Bazley's bounds for two electrons on a 3-sphere

Two electrons on the surface of a 3-sphere in ℝ⁴ have H = −½(∇₁² + ∇₂²) + V, with V = 2/r along the chord r, for unit radius. For a radius of 2 bohr the energy is E/4 hartree. E is the lowest level of symmetry ³Pᵉ, whose states are functions of r times x₁y₂ − x₂y₁.

Bounds are rounded outwards (lower ones down, upper ones up). Gaps come from the printed numbers.

Write the state as f(r) times the free state with orbital momenta 1 and 1. On f, H = 3 + K + V, and means ⟨…⟩ have the weight r⁴(4 − r²)^(3/2) on [0, 2]. Here Krᵏ = ¼k(k + 8) rᵏ − k(k + 3) rᵏ⁻², so Kr² = −10 + 5r² and Kr⁴ = −28r² + 12r⁴. ⟨Krᵏ⟩ = 0 and ⟨r⟩ = μ = (4096/945)/π ≈ 1.379680 give ⟨r⁻¹⟩ = (9/16)μ, ⟨r²⟩ = 2, ⟨r³⟩ = (24/11)μ, ⟨r⁴⟩ = 14/3, ⟨r⁵⟩ = (768/143)μ, ⟨r⁶⟩ = 12, ⟨r⁷⟩ = (2048/143)μ, ⟨r⁸⟩ = 33 and ⟨r⁹⟩ = (98304/2431)μ.

K has eigenfunctions f₀ = 1, f₁ = 1 − (1/2)r² and f₂ = 1 − (6/5)r² + (3/10)r⁴, at 0, 5 and 12, and ⟨f₁²⟩ = ⟨1 − r² + (1/4)r⁴⟩ = 1 − 2 + 7/6 = 1/6 and ⟨f₂²⟩ = ⟨1 − (12/5)r² + (51/25)r⁴ − (18/25)r⁶ + (9/100)r⁸⟩ = 1 − 24/5 + 238/25 − 216/25 + 297/100 = 1/20. If P projects on the first n, Schwarz's inequality gives Bazley's V ≥ P(PV⁻¹P)⁻¹P. K plus this smaller operator is an n × n matrix with all other levels untouched, so its levels are lower bounds. V⁻¹ = r/2 needs
⟨f₀|r|f₀⟩ = ⟨r⟩ = μ
⟨f₀|r|f₁⟩ = ⟨r − (1/2)r³⟩ = μ − (12/11)μ = −(1/11)μ
⟨f₁|r|f₁⟩ = ⟨r − r³ + (1/4)r⁵⟩ = μ − (24/11)μ + (192/143)μ = (23/143)μ
⟨f₀|r|f₂⟩ = ⟨r − (6/5)r³ + (3/10)r⁵⟩ = μ − (144/55)μ + (1152/715)μ = −(1/143)μ
⟨f₁|r|f₂⟩ = ⟨r − (17/10)r³ + (9/10)r⁵ − (3/20)r⁷⟩ = μ − (204/55)μ + (3456/715)μ − (1536/715)μ = −(17/715)μ
⟨f₂|r|f₂⟩ = ⟨r − (12/5)r³ + (51/25)r⁵ − (18/25)r⁷ + (9/100)r⁹⟩ = μ − (288/55)μ + (39168/3575)μ − (36864/3575)μ + (221184/60775)μ = (2887/60775)μ.
Normalized, V⁻¹ ≈ [[0.6898, −0.1536, −0.02157], [−0.1536, 0.6657, −0.1797], [−0.02157, −0.1797, 0.6554]], which is inverted before rounding.
n = 1 gives the level 2/(μ) ≈ 1.450 < 5, so E − 3 ≥ 1.449.
For n = 2, inverting and adding K gives [[1.5281, 0.3526], [0.3526, 6.5835]], with lowest eigenvalue 4.0558 − √(2.5277² + 0.3526²) ≈ 1.504 < 12, so E − 3 ≥ 1.503.
For n = 3, inverting and adding K gives [[1.5436, 0.3994, 0.1603], [0.3994, 6.7255, 0.4862], [0.1603, 0.4862, 13.6644]], with lowest eigenvalue 1.512 < 21, so E − 3 ≥ 1.511.

From above, ⟨1/r − (1/2)r⟩ = (9/16)μ − (1/2)μ = (1/16)μ and ⟨1/r − r + (1/4)r³⟩ = (9/16)μ − μ + (6/11)μ = (19/176)μ give the Ritz matrix [[1.552, 0.422], [0.422, 6.787]], with lowest eigenvalue 4.1695 − √(2.6175² + 0.422²) ≈ 1.518. Here are the bounds on E − 3, with gaps relative to V's shift of this level, about 1.52.
n | lower | upper | gap
1 | 1.449 | 1.553 | 6.8%
2 | 1.503 | 1.519 | 1.1%
4 | 1.5139 | 1.5159 | 0.13%
8 | 1.51546 | 1.51566 | 0.013%
16 | 1.515626 | 1.515643 | 0.0011%
32 | 1.5156411 | 1.5156423 | 7.9×10⁻⁵%
Even functions miss the cusp f′(0)/f(0) = 1/2. Inner projections and Rayleigh–Ritz on 4 powers of r, odd ones included (10 ms), give 1.515642171 ≤ E − 3 ≤ 1.515642269. Altogether 4.515642171 ≤ E ≤ 4.515642269.